Three charges, L = 1 with even parity, symmetric: a moment bootstrap for the energy, and which identities to add

Particles 1, 2 and 3 move with masses 1, 1 and 1 and charges −1, −1 and 4, and their centre of mass is at rest. The distances of 1 and 2 from 3 are a and b, and from each other u. Throughout, ∇² stands for Σ∇ᵢ²/mᵢ and ∇f·∇g for Σ∇ᵢf·∇ᵢg/mᵢ, summed over the moving particles. E is the lowest level with orbital angular momentum 1 and even parity whose spatial wave function is symmetric in 1 and 2. In units with ħ = 1, in which the Coulomb energy of unit charges at unit distance is 1,
  H = −∇²/2 + V, with V = −4/a − 4/b + 1/u.
A large variational calculation gives E ≈ −1.31501 (computed), and the continuum for this symmetry starts at −1 (the symmetry rules out s orbitals). The task is to prove a lower bound without a basis set.

Use Hylleraas's coordinates s = a + b, t = a − b and u. Let p = ab, and let c = (a² + b² − u²)/(2ab) be the cosine of the angle at 3. So V = 1/u − 4s/p, and the configurations are |t| ≤ u ≤ s. The Cartesian coordinates x₁, y₁, x₂, y₂ are measured from 3. The lowest state with angular momentum 0 about the z axis is unique and has no nodes beyond those that its symmetry forces, so it is χ times a function of s, t and u that is even in t, where χ = (x₁y₂ − y₁x₂)st. As ∇²χ = 0, ∇²(χf) = χΔf, where Δf = ∇²f + 2∇χ·∇f/χ. Then
  |∇s|² = 4 + 2c, |∇t|² = 4 − 2c, |∇u|² = 2, ∇s·∇t = 0, ∇s·∇u = s(1 − c)/u, ∇t·∇u = t(1 + c)/u, Δs = 8/s + 8s/p + 4c/s, Δt = 8/t − 8t/p − 4c/t, Δu = 12/u.

Let ψ be the lowest state, ⟨X⟩ the mean of X with weight |ψ|², and g = ∇ ln(ψ/χ). For any function f, ⟨f(H − E)⟩ = 0, which after integrating by parts reads
  ⟨f|g|²/2 + f(V − E) − Δf/4⟩ = 0.
For any vector field Y, integrating by parts gives
  ⟨Y·g + div Y/2⟩ = 0,
where div includes the weight |χ|², so that div(h∇v) = ∇h·∇v + hΔv. Here Y and ∇f must stay bounded near the charges, have no jumps, and grow at most like a power, so that no boundary term is left. The bootstrap keeps a few of these identities, forgets that they come from a wave function, and allows any probability distribution of the configuration and of g that satisfies them. The bound is the lowest energy of any allowed distribution. An identity that this distribution already satisfies can't improve it alone. One that it violates may not either, if other distributions tie with it. To prove a bound, add the identities with multipliers, so that f and Y become sums, and κ multiplies the virial theorem, ⟨|g|²/2 − V′/2⟩ = 0, where V′ is the derivative of V with respect to a dilation, which multiplies each term by its degree in length. Completing the square in g gives
  ⟨f(V − E) − κV′/2 − Δf/4 + div Y/2 − |Y|²/(2(f + κ))⟩ ≤ 0, provided that f ≥ 0 and f + κ ≥ 0.
So if the function in these brackets is nowhere negative with E₀ in place of E, then (E − E₀)⟨f⟩ ≥ 0, and E ≥ E₀. “Proved” means that this was verified rigorously for all configurations by Bernstein subdivision. Proved bounds are rounded down, and the gaps and their percentages come from the bounds and E as printed. Limits are for ε → 0⁺, and a vanishing probability can still add to a mean that is large there. The distributions are rounded, so they meet even the kept identities only to within about 3% of their terms.

Each round scans a list of 25 simple identities for single additions, taking each f with its matching Y. It also looks for groups, by adding all the identities up to some degree and, if they gain, dropping the least useful in turn. It sets aside additions that gain too little, are numerically doubtful, or would bring more than 8 new identities or 20 in all. Of the rest it keeps the one with the largest estimate of ln(old gap/new gap)/(n + 1), even if another has a better bound. Here n is the number of identities added, and the gap is to the computed E. Any other additions shown are picked afterwards, and only if their bounds are worse and don't nearly tie. The tests on the distributions also come afterwards, and play no part in the choice.

Start with (1) and (2):
  (1) f = 1: ⟨|g|²⟩/2 + ⟨1/u⟩ − 4⟨s/p⟩ − E = 0.
  (2) Y = ∇s: ⟨∇s·g⟩ + 2⟨(2 + c)/s⟩ + 4⟨s/p⟩ = 0.
With f = 1 and Y = ∇s, E ≥ −3 is proved, which leaves a gap of 1.7 to the computed E.
The allowed distribution with the lowest energy is about this one (computed), which no wave function has:
  probability 1 at s = 2/ε, t = 1/ε, u = 1/ε (both far away, in line on the same side of 3), with g = −∇s
  probability 0.75ε at s = 5 + ε, t = 5, u = 5 (particle 2 at 3, in line on the same side of 3), with g = −∇s

Round 1. Some of the candidate identities, tested on this distribution with E = −3:
  (3) The virial theorem, from ⟨[H, G]⟩ = 0 for the generator G of dilations: ⟨|g|²⟩/2 + ⟨1/u⟩/2 − 2⟨s/p⟩ = 0.
    Here the left side is 3.00 + 0 − 3.00 ≈ 0.00.
  (4) f = u: ⟨u|g|²⟩/2 − 3⟨1/u⟩ + 1 − 4⟨su/p⟩ − E⟨u⟩ = 0.
    Here the left side tends to +∞.
  (5) Y = u∇s: ⟨u∇s·g⟩ + ⟨s(1 − c)/u⟩/2 + 2⟨u(2 + c)/s⟩ + 4⟨su/p⟩ = 0.
    Here the left side tends to −∞.
  (6) Y = u∇u: ⟨u∇u·g⟩ + 7 = 0.
    Here the left side is 0 + 7.00 ≈ 7.00.
  (7) f = s: ⟨s|g|²⟩/2 − ⟨(2 + c)/s⟩ + ⟨s/u⟩ − 2⟨s/p⟩ − 4⟨s²/p⟩ − E⟨s⟩ = 0.
    Here the left side tends to +∞.
  (8) Y = ∇u: ⟨∇u·g⟩ + 6⟨1/u⟩ = 0.
    Here the left side is 0 + 0 ≈ 0.00.
  (9) Y = t∇t: ⟨t∇t·g⟩ + 6 − 4⟨t²/p⟩ − 3⟨c⟩ = 0.
    Here the left side is 0 + 6.0 − 35.3 − 3.0 ≈ −32.3.
  (10) Y = s∇s: ⟨s∇s·g⟩ + 6 + 4⟨s²/p⟩ + 3⟨c⟩ = 0.
    Here the left side tends to −∞.
Adding identities to those kept so far would give (computed):
  (3): no gain (meaning under about 1% of what is left to gain)
  (8): no gain
  (4), (5), (6), (7) and (9): E ≥ −1.35
  (7) and (10): no gain
Keep (4), (5), (6), (7) and (9). Leaving one of them out would give, for example (computed):
  (4), (5), (6) and (7) alone: no gain
  (4), (5), (6) and (9) alone: E ≥ −1.68
With f = 1 + 0.05s + 0.33u and Y = (1.037 + 0.25u)∇s − 0.13t∇t + 0.11u∇u, E ≥ −1.347 is proved, which leaves a gap of 0.032.
The allowed distribution with the lowest energy is about this one (computed), which no wave function has:
  probability 0.918 at s = 8.92, t = 4.44, u = 6.5 (76° apart as seen from 3), with g = −0.741∇s + 0.16∇t − 0.2∇u
  probability 0.082 at s = 5.6, t = 4.6, u = 5.6 (in line on opposite sides of 3), with g = −0.779∇s + 0.19∇t − 0.2∇u

Round 2. Some of the candidate identities, tested on this distribution with E = −1.347:
  (8) as above.
    Here the left side is −1.11 + 0.94 ≈ −0.17.
  (10) as above.
    Here the left side is −29.9 + 6.0 + 23.6 + 0.4 ≈ 0.1.
  (11) Y = s∇u: ⟨s∇u·g⟩ + ⟨s(13 − c)/u⟩/2 = 0.
    Here the left side is −9.33 + 8.61 ≈ −0.72.
Adding identities to those kept so far would give (computed):
  (8): E ≥ −1.344
  (11): E ≥ −1.344
  (8), (10) and (11): E ≥ −1.339
Keep (8), (10) and (11). Leaving one of them out would give, for example (computed):
  (8) and (10) alone: E ≥ −1.341
  (8) and (11) alone: E ≥ −1.343
With f = 1 + 0.16s + 0.213u and Y = (1.121 + 0.08s + 0.159u)∇s − 0.138t∇t + (−0.06 − 0.026s + 0.146u)∇u, E ≥ −1.34 is proved, which leaves a gap of 0.025.
One more round was tried, but did not end in a better proved bound.

With 10 identities, the gap is 1.5% of the first one, and 7.9% of the binding energy.